The ground-state spin of Ni₁₄ as a 14-site fragment of the face-centred cubic lattice

All 14 sites are Ni²⁺ (s = 1). H = Σ J Sᵢ·Sⱼ over 30 bonds (model values, cm⁻¹):
J = 20 on the path 1–2–…–7, the path 8–9–…–14, 1–3, 1–4, 2–4, 4–6, 4–7, 5–7, 5–8, 5–9, 6–8, 6–10, 7–9, 7–10, 8–10, 8–11, 9–11, 11–13, 11–14, 12–14
Without diagonalizing, which total spin from 0 to 14 has the least energy E(S)? M is the total Sᶻ.

Bounds are rounded outwards (lower ones down, upper ones up) unless marked “about”. Differences and the percentage come from the printed bounds.

Lieb–Mattis fails on the loop 1–2–3–1, with its 3 antiferromagnetic bonds. A best collinear state turns 2, 3, 5, 6, 7, 11, 12 down and frustrates 10 bonds, for an energy −600 + 2×200 = −200 and |M| = 0. Others tie with it at |M| = 2.

S(A) sums the spins on the sites A, and a ⊗ b → c gives the sizes of two spins and of their sum. In a coupled state Sᵢ acts as gᵢS(A) (projection theorem), with g = 1 at first. Joining A to B adds the energy K times the product S(A)·S(B), where K = Σ J gᵢgⱼ over the bonds between them:
  Align S(5,10) to 2: g = 1/2.
  Align S(6,9) to 2: g = 1/2.
  Align S(7,8) to 2: g = 1/2.
  S₃ with S₄, 1 ⊗ 1 → 0: product (0 − 2 − 2)/2 = −2, K = 20, energy −40.
  S₁₁ with S₁₄, 1 ⊗ 1 → 0: product (0 − 2 − 2)/2 = −2, K = 20, energy −40.
  S(5,10) with S(7,8), 2 ⊗ 2 → 2: product (6 − 6 − 6)/2 = −3, K = 4×20×(1/2)×(1/2) = 20, energy −60; g scales by 1/2 and 1/2.
  S₁ with S₂, 1 ⊗ 1 → 0: product (0 − 2 − 2)/2 = −2, K = 20, energy −40.
  S₁₂ with S₁₃, 1 ⊗ 1 → 0: product (0 − 2 − 2)/2 = −2, K = 20, energy −40.
  S(5,7,8,10) with S(6,9), 2 ⊗ 2 → 0: product (0 − 6 − 6)/2 = −6, K = 8×20×(1/4)×(1/2) = 20, energy −120.
So min E ≤ −4×40 − 60 − 120 = −340, with S = 0. A matrix-product state certifies E(0) ≤ −356.1. Any sector with a lower bound above that is out.

Split H − (130/3)M into solvable pieces and their symmetry images, whose minima add up to a lower bound. M′ is a piece's own M:
  (10/3) S₄·S(1,5,6,7) is least at 1 ⊗ 4 → 3: (10/3)×(−5) = −50/3 [6 images]
  (5/3) S(1,2,3)² − 10M′ is least at spin 2: (5/3)×6 − 10×2 = −10; likewise S(12,13,14)²
  5 S(5,6,8)² − (100/9)M′ is least at spin 1: 5×2 − (100/9)×1 = −10/9; likewise S(5,7,9)², S(5,8,9)², S(6,7,10)², S(6,8,10)² and S(7,9,10)²
  (25/3) S(1,2,3,4)² − (100/3)M′ is least at spin 1: (25/3)×2 − (100/3)×1 = −50/3; likewise S(11,12,13,14)²
  5 S(4,5,6,7)² − 10M′ is least at spin 0: 5×0 − 10×0 = 0; likewise S(8,9,10,11)²
Bonds in several pieces get their full J: 50/3 + 10/3 = 20 on 1–2, 1–4; 10 + 3×10/3 = 20 on 4–5; 2×10 = 20 on 5–6, 5–8 (and bonds equivalent by symmetry). The pieces' fields total 100/3 + 10 = 130/3 on 1, 2, 3, 4, 11, 12, 13, 14; 3×100/9 + 10 = 130/3 on 5…10. Subtract the squares' s(s+1) terms, 1240/3. The sum is −6×50/3 − 2×10 − 6×10/9 − 2×50/3 − 1240/3 = −1720/3, so at M = S, E(S) ≥ −1720/3 + (130/3)S. That reaches −356.1 at S ≈ 5.01, and excludes S ≥ 6.

A moment bound minimizes ⟨H⟩ requiring only ⟨O†O⟩ ≥ 0 for spin polynomials O of a given degree (at degree 3, scalars and vectors on connected sites), and that S² acts as S(S+1) in the moments used. Optimality adds two facts about a sector's lowest state: ⟨[H, Sᵢ·Sⱼ×Sₖ]⟩ = 0, and ⟨[O, [H, O]]⟩ ≥ 0 for O = Σ c Sᵢ·Sⱼ. Certified bounds on E(S) (costs are for S = 0), with a dash where one wasn't run:
S | multiplets | degree 1 (12 moments, <0.1 s) ≥ | degree 2 (201, 0.2 s) ≥ | + optimality (201, 0.3 s) ≥ | + degree 3 (881, 2 s) ≥ | trial ≤
0 | 30,537 | −460.01 | −370.84 | −368.42 | −361.01 | −356.10
1 | 83,097 | −454.29 | −364.81 | −362.17 | −355.65 | −349.86
2 | 113,841 | −442.86 | −351.29 | – | – | –
3 | 118,482 | −425.72 | −330.21 | – | – | –
4 | 102,102 | −402.86 | −301.95 | – | – | –
5 | 75,075 | −374.29 | −266.80 | – | – | –
The spins not listed are already excluded.

Degree 1 removes none; degree 2 removes S = 2 to 5; optimality removes none; degree 3 removes S = 1. E(0) is enclosed to 4.91 cm⁻¹ (1.4% of 356.1). So the ground state has S = 0. The lowest level of another spin lies between −355.65 + 356.1 = 0.45 and −349.86 + 361.01 = 11.15 cm⁻¹ higher. In H − hM, no higher spin crosses before h = 0.45 cm⁻¹, about 0.48 T at g = 2 (0.9337 cm⁻¹ per tesla).

Uncertified, symmetrized ⟨Sᵢ·Sⱼ⟩ at S = 0 in the last relaxation (trial state in brackets), for one bond of each symmetry class: −0.75 (−0.67) on 1–2, −0.48 (−0.58) on 1–4, −0.56 (−0.45) on 4–5, −0.33 (−0.41) on 5–6, −0.89 (−0.86) on 5–8.